The 3sσ level of NeH¹⁰⁺ at R = 2 bohr

An electron in ℝ³ has H = −½Δ − 10/r_A − 1/r_B in atomic units, with A and B fixed 2 apart. In ξ = (r_A+r_B)/2 and η = (r_B−r_A)/2, 3sσ has axial angular momentum m = 0, 2 nodes in ξ and no node in η. We enclose the 3sσ eigenvalue E.

Bounds are rounded outwards (lower ones down, upper ones up). Gaps and percentages come from the printed numbers, unless stated otherwise.

At R = 0 the level is the 3s state of charge 11, at −121/18. At large R, 3sσ becomes A's n = 3 parabolic state with n₁ = 2, n₂ = 0, at −50/9. The multipole series −50/9 − 1/R + 9/(10R²) − 18/(25R³) estimates −5.921, without proof.

With E = −(1/2)p², 2r_Ar_B(H−E) splits into
X = −∂(ξ²−1)∂ + p²(ξ²−1) − 22ξ on ξ > 1 and Y = −∂(1−η²)∂ + p²(1−η²) − 18η on |η| < 1.
Let α be X's third eigenvalue, and β Y's lowest. Both grow with p, and they cancel at the p of 3sσ. So any p and λ with α ≥ λ ≥ −β prove E ≥ −(1/2)p², and the reverse inequalities prove the reverse.

For a lower bound take p = 3.45 and λ = 9.8, and put ν = 22/2p = 220/69 and x = 6.9(ξ−1). Expand in Laguerre functions, f = e^(−x/2) Σ cₖLₖ(x). X is the diagonal 13.8(k+1/2) − ν(ν−1) − 22, plus D†D with D = x d/dx + x/2 − 151/69. D†D is a sum of squares that link neighbouring k. Dropping the squares that reach k ≥ 4 can only lower X − 9.8. It leaves a diagonal tail ≥ 23.3 and this form, exact in the proof and rounded here:
−31.88c₀² − 18.08c₁² − 4.278c₂² + 9.522c₃² + (2.188c₀ + c₁)² + (1.188c₁ + 2c₂)² + (0.1884c₂ + 3c₃)².
Gaussian elimination, here and below on the exact form, gives the pivots −27.1 (c₀), −15.5 (c₁), 0.123 (c₂), 15.9 (c₃). Each negative one counts an eigenvalue under λ, and with 2 negative pivots, α ≥ 9.8.

On series Σ (2l+1)uₗPₗ(η) of Legendre polynomials, Y + 9.8 has the form Σ [(2l+1)(l²+l−8.2)uₗ² + 18(l+1)(uₗ−uₗ₊₁)² + 11.9025(l+1)(l+2)(uₗ−uₗ₊₂)²/(2l+3)]. Dropping the squares that reach l ≥ 6 leaves a tail ≥ 33.8 and this symmetric 6×6 band matrix:
l | diagonal | to l+1 | to l+2 | pivot
0 | 17.74 | −18 | −7.935 | 17.7
1 | 49.68 | −36 | −14.28 | 31.4
2 | 107.3 | −54 | −20.40 | 42.0
3 | 193.3 | −72 | −26.45 | 56.4
4 | 288.6 | −90 | – | 72.0
5 | 356.3 | – | – | 69.1
With no negative pivot, β ≥ −9.8 and E ≥ −(1/2)(3.45)² ≥ −5.96.

For an upper bound keep every square, but set the coefficients with k ≥ 4 or l ≥ 6 to zero, which can only raise α and β. At p = 3.42, λ = 9.6 and ν = 550/171, X − 9.6 gives
−31.89c₀² − 18.21c₁² − 4.529c₂² + 9.151c₃² + (2.216c₀ + c₁)² + (1.216c₁ + 2c₂)² + (0.2164c₂ + 3c₃)² + (−0.7836c₃)²,
with pivots −27.0 (c₀), −15.5 (c₁), −0.101 (c₂), 22.9 (c₃), so α < 9.6. Y + 9.6 gives Σ [(2l+1)(l²+l−8.4)uₗ² + 18(l+1)(uₗ−uₗ₊₁)² + 11.6964(l+1)(l+2)(uₗ−uₗ₊₂)²/(2l+3)], which is about −1.5 at (u₀, u₁, u₂, u₃, u₄, u₅) = (13, 10, 6, 3, 1, 0). So β < −9.6 and E < −5.84.

Keeping N Laguerre and L Legendre terms, and tuning p, gives these bounds on E. The spreads are the distances between the two bounds on α, and on β, at the true p.
N | L | α spread | β spread | lower | upper | gap/(−E) | time
0 | 0 | – | – | −9.60 | none | – | 5 ms
4 | 2 | 0.0007 | 13 | −7.76 | −4.71 | 52% | 7 ms
4 | 4 | 0.0007 | 3 | −6.44 | −5.78 | 11% | 7 ms
4 | 6 | 0.0007 | 0.1 | −5.920 | −5.895 | 0.42% | 9 ms
4 | 8 | 0.0007 | 0.001 | −5.89821 | −5.89783 | 0.0064% | 7 ms
5 | 10 | 2×10⁻⁵ | 4×10⁻⁶ | −5.8979084 | −5.8979031 | 9.0×10⁻⁵% | 8 ms
6 | 12 | 9×10⁻⁷ | 5×10⁻⁹ | −5.89790489 | −5.89790468 | 3.6×10⁻⁶% | 10 ms
The first row, with no squares, solves 10p + 11/p − 121/p² = 40. With long cuts but one whole group of squares omitted, the bound is −6.89 without D†D (17% too low), −6.62 without p²(1−η²) (12% too low) and −6.49 without 18(1−η) (10% too low). The estimate −5.921 was 0.39% too low.

Uncertified, the eigenfunctions of X and Y for 3sσ have ⟨ξ⟩ = 1.660, ⟨ξ²⟩ = 3.058, ⟨η⟩ = 0.882 and ⟨η²⟩ = 0.792. So ⟨1/r_A⟩ = (1.660 + 0.882)/(3.058 − 0.792) = 1.12, ⟨1/r_B⟩ = (1.660 − 0.882)/(3.058 − 0.792) = 0.343. Their unrounded values give ⟨−½Δ⟩ = 5.66 and, by the virial theorem, dE/dR = 0.12.

Going through the united atom's n = 3 shell, cuts that reach a gap of 0.01% before rounding give:
level | ξ, η nodes | p | N | L | E
3sσ | 2, 0 | 3.4 | 4 | 8 | [−5.8983, −5.8978]
3pσ | 1, 1 | 3.5 | 3 | 10 | [−6.0200, −6.0196]
3pπ | 1, 0 | 3.4 | 3 | 8 | [−5.9476, −5.9471]
3dσ | 0, 2 | 3.6 | 3 | 10 | [−6.4532, −6.4525]
3dπ | 0, 1 | 3.5 | 3 | 9 | [−6.1370, −6.1367]
3dδ | 0, 0 | 3.5 | 2 | 8 | [−6.0172, −6.0169]
This proves 3dσ < 3dπ < 3pσ < 3dδ < 3pπ < 3sσ.